Sums of squares for a spin-½ chain with XIZ, ZIX and YY terms

Each site n ∈ ℤ has a spin ½, with Pauli matrices Xₙ, Yₙ, Zₙ, and

H = Σₙ [−XₙZₙ₊₂ − ZₙXₙ₊₂ + YₙYₙ₊₁].

Bound the ground-state energy per site, e, by writing H as a constant plus squares.

Bounds are rounded outwards (lower ones down, upper ones up). Gaps come from the printed numbers.

Term by term, e ≥ −3. Anticommuting terms do better, with a term shared among its translates where that helps: (−0.5X₁Z₃ − 0.5X₃Z₅)² = 0.5 and (−0.5Z₁X₃ + Y₂Y₃ − 0.5Z₃X₅)² = 1.5, so e ≥ −√0.5 − √1.5 ≥ −1.932.

A square A†A has a nonnegative mean, and a Pauli string's lies in [−1, 1]. Write ≃ for equality once summed over translates.
A = 11 + 3Y₂Y₃ + 3Y₃Y₄ − Y₁Y₃ − 6Z₁X₃ − 6Z₃X₅ has A†A = 212 − 6Y₁Y₂ + 66Y₂Y₃ + 66Y₃Y₄ + 12X₁Z₃ − 22Y₁Y₃ − 132Z₁X₃ + 18Y₂Y₄ − 132Z₃X₅ − 6Y₁Y₄ ≃ 212 + 126Y₁Y₂ + 12X₁Z₃ − 4Y₁Y₃ − 264Z₁X₃ − 6Y₁Y₄.
B = 5 + 2Y₂Y₃ + Y₃Y₄ − 3X₁Z₃ − 3X₃Z₅ has B†B = 48 + 20Y₂Y₃ + 10Y₃Y₄ − 30X₁Z₃ + 4Y₂Y₄ − 30X₃Z₅ ≃ 48 + 30Y₁Y₂ − 60X₁Z₃ + 4Y₁Y₃.
The summand of H is then ≃ 0.00379 A†A + 0.0174 B†B − 1.63868 + 0.00046 Y₁Y₂ − 0.00148 X₁Z₃ − 0.05444 Y₁Y₃ + 0.00056 Z₁X₃ + 0.02274 Y₁Y₄, so e ≥ −1.71836, after subtracting the sizes of the leftover strings.

Matrix-product states of bond dimension χ give e ≤ −1.252 (χ = 2), −1.449 (χ = 4), −1.506 (χ = 8), −1.513 (χ = 16) and −1.518 (χ = 32). From its unrounded means, the best has ⟨A†A⟩ = 20.7 and ⟨B†B⟩ = 5.1. With their weights these contribute 0.078 + 0.089 = 0.167 to its excess of about 0.200 over −1.71836, and the leftover strings the rest. The best product state found has −1.000, which puts the correlation energy at about 0.518. Gaps to −1.518 below are fractions of that.

A semidefinite program finds the best squares built from all strings, of limited length, in a window of sites, with leftover terms of H bounded by their size:

most factors | most sites spanned | window | strings | e ≥ | gap | time
1 | 1 | 4 | 13 | −3 | 286% | 0.02 s
1 | 1 | 12 | 37 | −3 | 286% | 0.02 s
2 | 2 | 4 | 40 | −2.237 | 139% | 0.02 s
2 | 2 | 10 | 112 | −2.00001 | 93% | 0.05 s
2 | 3 | 6 | 100 | −1.676 | 31% | 0.05 s
3 | 3 | 4 | 112 | −2.237 | 139% | 0.03 s
3 | 3 | 6 | 208 | −1.646 | 25% | 0.1 s
2 | 3 | 10 | 184 | −1.640 | 24% | 0.1 s
3 | 3 | 8 | 304 | −1.644 | 24% | 0.3 s
3 | 3 | 12 | 496 | −1.598 | 15% | 1 s
3 | 4 | 6 | 397 | −1.642 | 24% | 0.3 s
4 | 4 | 6 | 640 | −1.642 | 24% | 1 s
4 | 4 | 8 | 1024 | −1.642 | 24% | 10 s

So −1.598 ≤ e ≤ −1.518. The lower bound comes from the row (3, 3, 12), by a separate certificate that is not printed. The row (2, 3, 10) falls from −1.640 to −1.658 when the squares may not use Xₙ anywhere, −1.658 without Zₙ, −1.651 without Yₙ, −1.650 without ZₙZₙ₊₂, −1.644 without ZₙYₙ₊₂, −1.644 without YₙZₙ₊₂, −1.644 without YₙXₙ₊₂ and −1.644 without XₙYₙ₊₂. Other strings, which it uses no more than these, were not tested.

uncertified mean | best row's optimum | trial state
XₙZₙ₊₂ | 0.556 | 0.488
ZₙXₙ₊₂ | 0.556 | 0.488
YₙYₙ₊₁ | −0.484 | −0.543
YₙYₙ₊₂ | 0.627 | 0.672
YₙYₙ₊₃ | −0.337 | −0.447